Is Seidl's plan optimal for three electrons with a softened Coulomb repulsion?

On a continuous line, the unit cells from x = 0 to 7 have constant densities ρ = A 0.95, B 0.8, C 0.45, D 0.3, E 0.2, F 0.15, G 0.15. Pairs at distance d repel with w = 1/√(d² + 6.25). V is the least mean repulsion of any plan, a joint distribution of the 3 positions with density ρ.

Bounds on V are rounded outwards (lower ones down, upper ones up), and percentages come from the printed numbers. Numbers after “at least” are rounded down, and those after “within” up, as is the constant κ.

With ∫xρ = 6.55 and ∫x²ρ = 23.70, the mean d² of a pair is at most (23.70 − 42.9/3) = 9.40, which would need a fixed centre of mass. As w is falling and convex in d², V ≥ 0.758.

The running totals of ρ are 0.95, 1.75, 2.2, 2.5, 2.7, 2.85, 3. Seidl's plan puts particles where they reach t, t + 1 and t + 2, for t uniform in (0, 1), moving linearly through
t | positions | repulsion, at the unrounded positions
0 | 0, 1.06, 2.56 | 0.991
0.2 | 0.21, 1.31, 3 | 0.965
0.5 | 0.53, 1.69, 4 | 0.890
0.7 | 0.74, 1.94, 5 | 0.816
0.75 | 0.79, 2, 5.33 | 0.793
0.85 | 0.89, 2.22, 6 | 0.750
0.95 | 1, 2.44, 6.67 | 0.712
1 | 1.06, 2.56, 7 | 0.695
Integrating over t gives V ≤ 0.8694336. The plan would be optimal if w were convex in d, but w is concave below d ≈ 1.77. The tangent at d = 3.19 stays under w down to 0, and using it on that stretch makes w convex and gives V ≥ 0.8447410. The two differ because neighbours come within 1.07.

A plan on cell centres becomes a continuous one, with the same distances, when all particles slide together across their cells. This one gives V ≤ 0.8762:
probability | cells | d | repulsion, rounded
0.3 | ABD | 1, 3, 2 | 0.3714 + 0.2561 + 0.3123 = 0.9398
0.2 | ABE | 1, 4, 3 | 0.3714 + 0.2120 + 0.2561 = 0.8395
0.15 | ABF | 1, 5, 4 | 0.3714 + 0.1789 + 0.2120 = 0.7623
0.05 | ABG | 1, 6, 5 | 0.3714 + 0.1538 + 0.1789 = 0.7041
0.2 | ACC | 2, 2, 0 | 0.3123 + 0.3123 + 0.4000 = 1.0246
0.05 | ACG | 2, 6, 4 | 0.3123 + 0.1538 + 0.2120 = 0.6781
0.05 | BBG | 0, 5, 5 | 0.4000 + 0.1789 + 0.1789 = 0.7578

For a lower bound, take any plan and round each coordinate up or down at random, independently and without bias, to a mesh of spacing h. That adds a variance of h²/6 on average, so if w″ ≤ κ the repulsion rises by at most κh²/6 for each pair, or κh²/2 in all. Here w″ peaks at d² = 9.375, and κ = 0.013 suffices. Whatever the plan, each cell's weight goes equally to its ends, giving node occupations m. So for any potential u on the nodes, the rounded plan costs at least the mesh bound, Σmu + min(repulsion − Σu), minimized over all their configurations. For h = 1, with an optimal u rounded:
x = 0, 1, 2, 3, 4, 5, 6, 7: m = 0.475, 0.875, 0.625, 0.375, 0.25, 0.175, 0.15, 0.075; u = 0.256, 0.34, 0.3474, 0.3198, 0.2154, 0.1273, 0.0582, 0
Rounded down, Σmu is 0.84100 and the minimum is 0.01654, with particles at 0, 3 and 3.

Finer meshes, with upper bounds from sliding plans across cells of side h (the best of which stands for V in gap/V), give
h | nodes | mesh bound | κh²/2, rounded up | V ≥ | V ≤ | gap/V | time
1 | 8 | 0.8575 | 0.0065 | 0.8510 | 0.8762 | 2.9% | 0.01 s
1/2 | 15 | 0.8644 | 0.0017 | 0.8627 | 0.8693 | 0.76% | 0.01 s
1/4 | 29 | 0.86604 | 0.00041 | 0.86563 | 0.86715 | 0.18% | 0.02 s
1/8 | 57 | 0.86638 | 0.00011 | 0.86627 | 0.86668 | 0.047% | 0.06 s
1/16 | 113 | 0.866490 | 0.000026 | 0.866464 | 0.866565 | 0.012% | 0.2 s
1/32 | 225 | 0.8665168 | 0.0000064 | 0.8665104 | 0.8665360 | 0.0030% | 1 s

In the finest mesh plan, particles can coincide, and the centre of mass has variance 0.29, against 0.44 in Seidl's. A particle's mean distance to its nearest neighbour, by its cell, is (uncertified)
cell | A | B | C | D | E | F | G
Seidl's plan | 1.18 | 1.16 | 1.46 | 2.00 | 2.69 | 3.44 | 4.11
mesh plan | 1.25 | 0.87 | 0.85 | 2.05 | 3.23 | 3.59 | 4.32

The best of these bounds are 0.8665104 ≤ V ≤ 0.8665360, so Seidl's plan is too high by at least 0.33%. Changing the range in w = 1/√(d² + s), and taking the better of the mesh h = 1/16 and the bounds from Seidl's plan:
s | V ≥ | V ≤ | Seidl's plan | which is
1 | 1.30277 | 1.30309 | 1.30309 | within 0.025%, but not proved optimal
2.25 | 1.130184 | 1.130419 | 1.130633 | too high by at least 0.018%
16 | 0.62765 | 0.62770 | 0.63213 | too high by at least 0.70%
56.25 | 0.37409 | 0.37411 | 0.37600 | too high by at least 0.50%